Testing a 2-RDM bound against second-order perturbation theory: the π electrons of the benzenium ion with its C4–H10 bond stretched to 2.40 Å

The benzenium ion (C₆H₇⁺, SMILES C1=C[CH+]C=CC1, with its heavy atoms numbered from the left), with its C4–H10 bond stretched from 1.08 to 2.40 Å. Bond lengths in Å: C1–C2, C4–C5 1.37; C2–C3, C3–C4 1.40. We keep 4 electrons in 5 localized RHF/6-31G* orbitals, and freeze the other 38. Filled in the mean field: 1 = π(C1–C2–C3), 2 = π(C3–C4–C5). Empty: 3 = π*(C1–C2), 4 = π*(C2–C3–C4), 5 = π*(C4–C5).

H = Σ h_pq E_pq + ½ Σ (pq|rs)(E_pq E_rs − δ_qr E_ps), where E_pq = a_p†a_q + b_p†b_q, and a and b annihilate up and down electrons. Our bounds are for this finite model, defined by these rounded integrals, with h_pq = h_qp, (pq|rs) = (qp|rs) = (rs|pq) and all others zero. Repulsion integrals under 12 were replaced by their mean field. All energies are in millihartree.
h11 = −1468, h22 = −1467, h33 = −1100, h44 = −1178, h55 = −1099, h12 = −54, h13 = 30, h14 = 13, h15 = 5, h23 = −5, h24 = 14, h25 = −29, h34 = −63, h35 = −17, h45 = 64
(11|11) = 414, (11|22) = 231, (11|33) = 409, (11|44) = 334, (11|55) = 211, (22|22) = 415, (22|33) = 212, (22|44) = 335, (22|55) = 411, (33|33) = 495, (33|44) = 271, (33|55) = 209, (44|44) = 494, (44|55) = 273, (55|55) = 494
(12|12) = 14, (13|13) = 105, (14|14) = 61, (24|24) = 62, (25|25) = 107, (34|34) = 21, (45|45) = 22
(11|13) = −30, (11|14) = 45, (11|15) = −30, (11|23) = −22, (11|24) = −39, (11|34) = −36, (11|45) = −18, (22|14) = −39, (22|15) = 22, (22|23) = 31, (22|24) = 45, (22|25) = 29, (22|34) = 18, (22|45) = 35, (33|12) = −16, (33|13) = 49, (33|14) = 64, (33|15) = −31, (33|23) = −38, (33|24) = −21, (33|34) = −21, (33|45) = −18, (44|12) = 45, (44|13) = −58, (44|14) = −64, (44|24) = −65, (44|25) = 58, (44|35) = 20, (55|12) = −16, (55|14) = −21, (55|15) = 37, (55|23) = 32, (55|24) = 65, (55|25) = −47, (55|34) = 18, (55|45) = 20
(12|13) = −18, (12|14) = −19, (12|24) = −19, (12|25) = 19, (13|23) = −14, (13|24) = 12, (13|34) = 34, (13|35) = −19, (14|15) = −14, (14|24) = 19, (14|25) = −12, (14|34) = −22, (15|25) = −14, (23|24) = 14, (24|45) = 22, (25|35) = 20, (25|45) = 36

To see why a bound on the energy E of the lowest singlet is loose, we weaken the correlation. Let F = Σ ε_p n_p, where ε is the diagonal of the Fock matrix, and replace H by F + λ(H − F). Does the bound get the energy right to second order in λ, and which conditions make it do so? The variational 2-RDM (two-electron reduced density matrix) lower bound, or bootstrap, is a semidefinite program. Its unknowns are the one- and two-body moments (expectation values), and it minimizes ⟨H⟩ under conditions that the true state meets. The moments that it finds, the minimizer, need not be those of any state. They can be taken real, and averaged over spin rotations. We start with the sum rules ⟨N⟩ = 4, ⟨E_pq N⟩ = 4⟨E_pq⟩ and ⟨S²⟩ = 0, and with ⟨O†O⟩ ≥ 0 for every O that removes two electrons (the P condition), adds two (Q) or moves one (G). At each step we try further conditions, shortlist them by their results, and from that list keep the cheapest that gains at least half as much as the best, as λ → 0 when we aim at weak coupling and otherwise at λ = 1. But if we aim at weak coupling and some get the second order right, we keep the cheapest of those.

For orbital 1, say, α1 = a1†a1, β1 = b1†b1, α1′ = 1 − α1, n1 = E11, m1 = 2 − n1, S1 is its spin, and z1, s1 and d1 project on zero, single and double occupation. A configuration lists the number of electrons in each orbital. The upper bound comes from a trial state, here the lowest singlet eigenvector, at −4188.907. Its main configurations, with their weights rounded down, are 22000 94.0%, 20002 1.9%, 02200 1.8%, 20020 0.44%, 02020 0.41%, 11020 0.16%. Numbers are computed in floating point unless they are called proved. Proved bounds are rounded outwards. Unproved energies and gains can be off by 1 in their last digit, as we round them so that they add up. Working uses the printed numbers, an expectation value given without working uses the unrounded moments, and a 0 may be a small number rounded.

The ε_p = h_pp + Σ_i [2(pp|ii) − (pi|pi)], summed over filled i, are −606, −604, 37, 37 and 38. The mean-field determinant has ⟨H⟩ = −4145.
Second-order perturbation theory lowers the energy by λ² times the sum over excitations of a squared matrix element divided by the rise in F. That is 107²/1284 ≈ 8.92 for 22→55, 105²/1286 ≈ 8.57 for 11→33, 62²/1282 ≈ 3.00 for 22→44, 61²/1286 ≈ 2.89 for 11→44, 2·19²/1284 ≈ 0.56 for 12→44, 4·12²/1284 ≈ 0.45 for 12→34, 4·12²/1285 ≈ 0.45 for 12→45, 2·14²/1282 ≈ 0.31 for 22→34 and 0.92 for the rest, which add up to 26.07.

At λ = 1, ½ and ¼, the lowest singlet's energy less the determinant's, divided by λ², is −43.907, −32.437 and −28.858. The gaps that P, Q and G leave, divided by λ², are 4.535, 1.637 and 1.204. Their limit as λ → 0 comes from another semidefinite program, for the first- and second-order changes in the moments, and is 1.038. It isn't zero, so P, Q and G get even the second-order energy wrong.

Step 1. We aim at weak coupling, and look at λ = ¼, with the lowest eigenvector there as the trial state. We show a few of the moments, rounded, in units of 10⁻⁵. We mostly pick ones that differ a lot from the trial state's, or that a test below depends on.
moment | meaning | trial state | minimizer
d3 | π*(C1–C2) doubly occupied | 54 | 57
d5 | π*(C4–C5) doubly occupied | 56 | 59
m1m2 | holes in π(C1–C2–C3) times holes in π(C3–C4–C5) | 13 | 104
m2n3 | holes in π(C3–C4–C5) times electrons in π*(C1–C2) | 11 | 71
S2·S3 | spin correlation of π(C3–C4–C5) and π*(C1–C2) | 0 | 2
S2·S5 | spin correlation of π(C3–C4–C5) and π*(C4–C5) | −2 | −3
E41E51 | electrons from π(C1–C2–C3) to π*(C2–C3–C4) and from π(C1–C2–C3) to π*(C4–C5) | 653 | 958
Against the trial state, the minimizer changes the terms of H that move no electrons by +0.083. Among the others, it saves most on moving two electrons from π(C1–C2–C3) to π*(C2–C3–C4) and π*(C4–C5) (−0.021), then two electrons from π(C3–C4–C5) to π*(C1–C2) and π*(C2–C3–C4) (−0.021), then two electrons from π(C1–C2–C3) and π(C3–C4–C5) to π*(C1–C2) and π*(C2–C3–C4) (−0.020).
With K = n3 + n4 + n5 electrons excited, ⟨K(K − 1)⟩/⟨K⟩ would be 1 for double excitations alone. It is 1.00 in the trial state and 1.56 in the minimizer, whose excitations come in larger bunches.

To leading order, a double excitation's probability is the square of its amplitude, the moment that moves two electrons from given filled to given empty spin orbitals. So the sum of those squares, divided by half the number of excited electrons, should be at most 1 to that order. It is 0.998 in the trial state and 1.065 in the minimizer, which gets more amplitude than it pays for in excited electrons.

To find the numbered tests, we scan thousands of simple inequalities at the minimizer, and pick a few that it breaks, favouring short ones with a large estimated gain.

(1) W = S1·S3 − S2·S3 vanishes unless π*(C1–C2) has an unpaired electron. If only orbital 1 has one too, W ≥ −¾, and if only 2 has, W ≥ −¼. If both have, W is 0 in the quartet and ±½√3 in the doublets. So, rounding down, W ≥ −⅞ s3.
⟨⅞ s3 + S1·S3 − S2·S3⟩ = ⅞(3) + (−3) − 2 ≈ −2.4, which is impossible. The trial state gives 2.3.

(2) An odd number of electrons in π(C3–C4–C5) leaves a net spin. With Y = m2 − 1 and T = S2 + 2 S5, Y + 2Tz is odd, so its square is at least 1, and averaging over rotations gives 3Y² + 4T² ≥ 3.
⟨Y²⟩ = ⟨1 − m2 + 2 z2⟩ = 100000 − 166 + 2(77) = 99988
⟨T²⟩ = ⟨¾ s2 + 3 s5 + 4 S2·S5⟩ = ¾(12) + 3(3) + 4(−3) = 6
⟨3Y² + 4T² − 3⟩ = 3(99988) + 4(6) − 300000 = −12, which is impossible. The trial state gives 26.1.

Erdahl's T1 condition is ⟨O†O + OO†⟩ ≥ 0 for any sum O of products of three annihilators. The three-body terms cancel. T2 is like T1, but for products of a creator followed by two annihilators. T2′ extends T2 by letting each of its two squares add its own single annihilators, on any of the same orbitals, to O. Three sets in braces give the orbitals for each of O's three factors. Doublet or quartet limits O to that spin. We can ask that a few orbitals have a positive reduced density matrix, with only the electron numbers and spins that the other orbitals can complete. Its higher moments are new unknowns, shared with any other condition on those orbitals.
A condition's cost is its number of Lagrange multipliers: one for an equation or inequality, and r(r + 1)/2 for each spin block with r rows, which makes 1000 for P, Q and G.
Several candidates are chosen in advance, with each factor on all the filled or all the empty orbitals. They include two blocks of T2′ that we already expect, together, to get the second order right. To search for good orbitals for another condition, we estimate the gains of many choices at the λ that we look at, solve with up to three of the most promising, and list the best at that λ. Other candidates may just take the orbitals of a numbered test. In all we solve with 16 conditions, and list 12.
condition | cost | gap/λ² at 1 | at ½ | at ¼ | as λ → 0
density matrix of {2,5} | 15 | 4.535 | 1.637 | 1.194 | 1.008
quartet T1 | 55 | 4.535 | 1.637 | 1.204 | 1.038
density matrix of {1,2,3} | 91 | 3.958 | 1.074 | 0.730 | 0.617
density matrix of {1,3,4} | 91 | 3.836 | 1.312 | 0.914 | 0.763
T1 on {1,2}{3,4,5}{3,4,5} | 192 | 4.478 | 1.352 | 0.806 | 0.632
T2 on {1,2}†{3,4,5}{3,4,5} | 192 | 4.535 | 1.637 | 1.204 | 1.038
T2′ on {1,2,5}†{5}{1,4} | 231 | 4.529 | 1.534 | 1.075 | 0.914
T2′ on {3,4,5}†{1,2}{1,2} | 259 | 4.435 | 1.185 | 0.462 | 0.003
density matrices of {1,3,4}, {2,3,4} and {2,4,5} | 273 | 2.902 | 0.790 | 0.461 | 0.351
T2 on {1,2}†{1,2}{3,4,5} | 378 | 4.535 | 1.384 | 0.740 | 0.488
T2′ on {1,2}†{3,4,5}{3,4,5} | 427 | 4.484 | 1.235 | 0.500 | 0.000
T2′ on {1,2}†{3,4,5}{3,4,5} plus T2′ on {3,4,5}†{1,2}{1,2} | 686 | 4.411 | 1.137 | 0.444 | 0.000
The cheapest that gets the second order right, to these digits, is T2′ on {1,2}†{3,4,5}{3,4,5}. We keep T2′ on {1,2}†{3,4,5}{3,4,5}.

Step 2. We aim at full strength, and look at λ = 1. The unit is now 10⁻⁴.
moment | meaning | trial state | minimizer
m1m2 | holes in π(C1–C2–C3) times holes in π(C3–C4–C5) | 89 | 586
m2n3 | holes in π(C3–C4–C5) times electrons in π*(C1–C2) | 86 | 376
m2n4 | holes in π(C3–C4–C5) times electrons in π*(C2–C3–C4) | 277 | 596
m2n5 | holes in π(C3–C4–C5) times electrons in π*(C4–C5) | 869 | 993
E41 | an electron from π(C1–C2–C3) to π*(C2–C3–C4) | −114 | −198
Against the trial state, the minimizer changes the terms of H that move no electrons by +9.98. Among the others, it saves most on moving an electron from π(C1–C2–C3) to π*(C2–C3–C4) (−1.98), then an electron from π(C3–C4–C5) to π*(C2–C3–C4) (−1.95), then a pair from π(C3–C4–C5) to π*(C2–C3–C4) (−1.85).
⟨K(K − 1)⟩/⟨K⟩ is 1.67, against 1.04 in the trial state.

(3) This tests the amplitude for moving an electron from π(C3–C4–C5) to π*(C2–C3–C4) with the T1 operators u = a2b4a5, v = a2b2a5 and w = a2b3a5, writing (u,v) for ⟨u†v + vu†⟩.
(u,u) = ⟨α2β4α5 + α2′β4′α5′⟩ = ⟨½ m2 − ¼ m2n4 − ¼ m2n5 + ¼ n4n5 − ⅓ S2·S4 + ⅓ S2·S5 − ⅓ S4·S5⟩ = ½(739) − ¼(596) − ¼(993) + ¼(229) − ⅓(−23) + ⅓(−15) − ⅓(−6) ≈ 34
(v,v) = ⟨α2β2α5 + α2′β2′α5′⟩ = ⟨½ n5 + z2 − ½ m2n5⟩ = ½(534) + 320 − ½(993) = 90.5
(w,w) = ⟨α2β3α5 + α2′β3′α5′⟩ = ⟨½ m2 − ¼ m2n3 − ¼ m2n5 + ¼ n3n5 − ⅓ S2·S3 + ⅓ S2·S5 − ⅓ S3·S5⟩ = ½(739) − ¼(376) − ¼(993) + ¼(102) − ⅓(−12) + ⅓(−15) − ⅓(−5) ≈ 53
(u,v) = ⟨−b4†b2α2′ + b4†b2α5⟩ = ⟨−½ E42m2 + ⅓ E42n5 + ⅙ E52E45⟩ = −½(73) + ⅓(−59) + ⅙(20) ≈ −53
(u,w) = ⟨−b4†b3α2′ + b4†b3α5⟩ = ⟨−⅓ E43m2 + ⅓ E43n5 + ⅙ E42E23 + ⅙ E53E45⟩ = −⅓(148) + ⅓(56) + ⅙(13) + ⅙(−15) = −31
(v,w) = ⟨−b3†b2α2′ + b3†b2α5⟩ = ⟨−½ E32m2 + ⅓ E32n5 + ⅙ E52E35⟩ = −½(33) + ⅓(−19) + ⅙(−15) ≈ −25.3
For O = 2u + v + w, (O,O) = 4(34) + 90.5 + 53 + 4(−53) + 4(−31) + 2(−25.3) ≈ −107, which is impossible. The trial state gives 123.

Braces limit O to some orbitals.
We solve with 9 conditions, and list 6.
condition | cost | gap/λ² at 1 | at ½ | at ¼ | as λ → 0
T1 on {1,2}{3,4,5}{3,4,5} | 192 | 4.436 | 1.161 | 0.447 | 0.000
T1 on {2,3,4,5} | 220 | 3.384 | 0.974 | 0.399 | 0.000
density matrix of {1,2,3,4} | 475 | 1.515 | 0.211 | 0.050 | 0.000
T2′ on {1,2,3,4,5}†{4}{1,2} | 520 | 3.609 | 0.843 | 0.330 | 0.000
doublet T2 on {1,2,4}†{1,5}{2,4,5} | 561 | 4.076 | 1.044 | 0.411 | 0.000
T2 on {3,4,5}†{1,2}{3,4,5} | 837 | 4.358 | 0.940 | 0.309 | 0.000
We keep the density matrix of {1,2,3,4}.

Step 3. We aim at full strength, and look at λ = 1.
moment | meaning | trial state | minimizer
m1 | holes in π(C1–C2–C3) | 581 | 639
m2 | holes in π(C3–C4–C5) | 605 | 659
m1m2 | holes in π(C1–C2–C3) times holes in π(C3–C4–C5) | 89 | 163
E51 | an electron from π(C1–C2–C3) to π*(C4–C5) | 2 | −80
E41² | a pair from π(C1–C2–C3) to π*(C2–C3–C4) | −1281 | −1382
Against the trial state, the minimizer changes the terms of H that move no electrons by +4.30. Among the others, it saves most on moving an electron from π(C1–C2–C3) to π*(C4–C5) (−0.68), then a pair from π(C1–C2–C3) to π*(C2–C3–C4) (−0.61), then a pair from π(C3–C4–C5) to π*(C4–C5) (−0.61).

We solve with 9 conditions, and list 6.
condition | cost | gap/λ² at 1 | at ½ | at ¼ | as λ → 0
quartet T1 | 55 | 1.515 | 0.211 | 0.050 | 0.000
T1 on {1,2}{1,2}{3,4,5} | 84 | 1.515 | 0.211 | 0.049 | 0.000
T1 on {1,2}{3,4,5}{3,4,5} | 192 | 1.515 | 0.211 | 0.049 | 0.000
T2′ on {3,4,5}†{1,2}{1,2} | 259 | 1.503 | 0.204 | 0.043 | 0.000
quartet T2 on {1,2,4,5} | 300 | 0.832 | 0.087 | 0.016 | 0.000
T2′ on {1,2,3,5}†{2,4}{2,5} | 819 | 1.172 | 0.156 | 0.037 | 0.000
We keep quartet T2 on {1,2,4,5}.

Step 4. We aim at full strength, and look at λ = 1.
moment | meaning | trial state | minimizer
m1 | holes in π(C1–C2–C3) | 581 | 615
m1m2 | holes in π(C1–C2–C3) times holes in π(C3–C4–C5) | 89 | 130
S1·S2 | spin correlation of π(C1–C2–C3) and π(C3–C4–C5) | −33 | −46
E31² | a pair from π(C1–C2–C3) to π*(C1–C2) | −2744 | −2772
E41² | a pair from π(C1–C2–C3) to π*(C2–C3–C4) | −1281 | −1330
Against the trial state, the minimizer changes the terms of H that move no electrons by +2.19. Among the others, it saves most on moving a pair from π(C1–C2–C3) to π*(C2–C3–C4) (−0.30), then a pair from π(C1–C2–C3) to π*(C1–C2) (−0.29), then an electron from π*(C2–C3–C4) to π*(C4–C5) (−0.27).

We solve with 9 conditions, and list 6.
condition | cost | gap/λ² at 1 | at ½ | at ¼ | as λ → 0
T1 on {1,2}{3,4,5}{3,4,5} | 192 | 0.832 | 0.087 | 0.016 | 0.000
T2′ on {3,4,5}†{1,2}{1,2} | 259 | 0.821 | 0.084 | 0.015 | 0.000
density matrix of {1,2,4,5} | 475 | 0.133 | 0.009 | 0.001 | 0.000
quartet T2 on {1,2,4,5}†{1,3,4,5}{2,3,4,5} | 820 | 0.401 | 0.024 | 0.003 | 0.000
T2 on {3,4,5}†{1,2}{3,4,5} | 837 | 0.813 | 0.081 | 0.014 | 0.000
T2 on {1,2,4,5}†{1,4}{2,3,5} | 1476 | 0.744 | 0.072 | 0.015 | 0.000
We keep the density matrix of {1,2,4,5}.

At λ = 1 the gap is now 0.133, and the error in the second-order energy has gone from 1.038 to 0.000. Leaving out each addition in turn would lose 0.000, 1.382, 0.000 and 0.699 at λ = 1. For comparison, P, Q and G would leave 0.615 with all of T1 at a cost of 875, or 0.035 with all of T2′ at a cost of 10455.

For the conditions that we kept, the Lagrange multipliers write H as a constant plus terms with nonnegative expectation values (a sum-of-squares certificate, too long to print). Rounding them and the trial state, checking in exact arithmetic and rounding the result outwards proves −4189.041 ≤ E ≤ −4188.907.
Evaluating the certificate in the trial state shows where the remaining gap is, rounded so as to add up: 0.083 in P, 0.018 in G, 0.016 in the density matrix of {1,2,3,4} and 0.016 in the density matrix of {1,2,4,5}. The other conditions have under 0.001 each.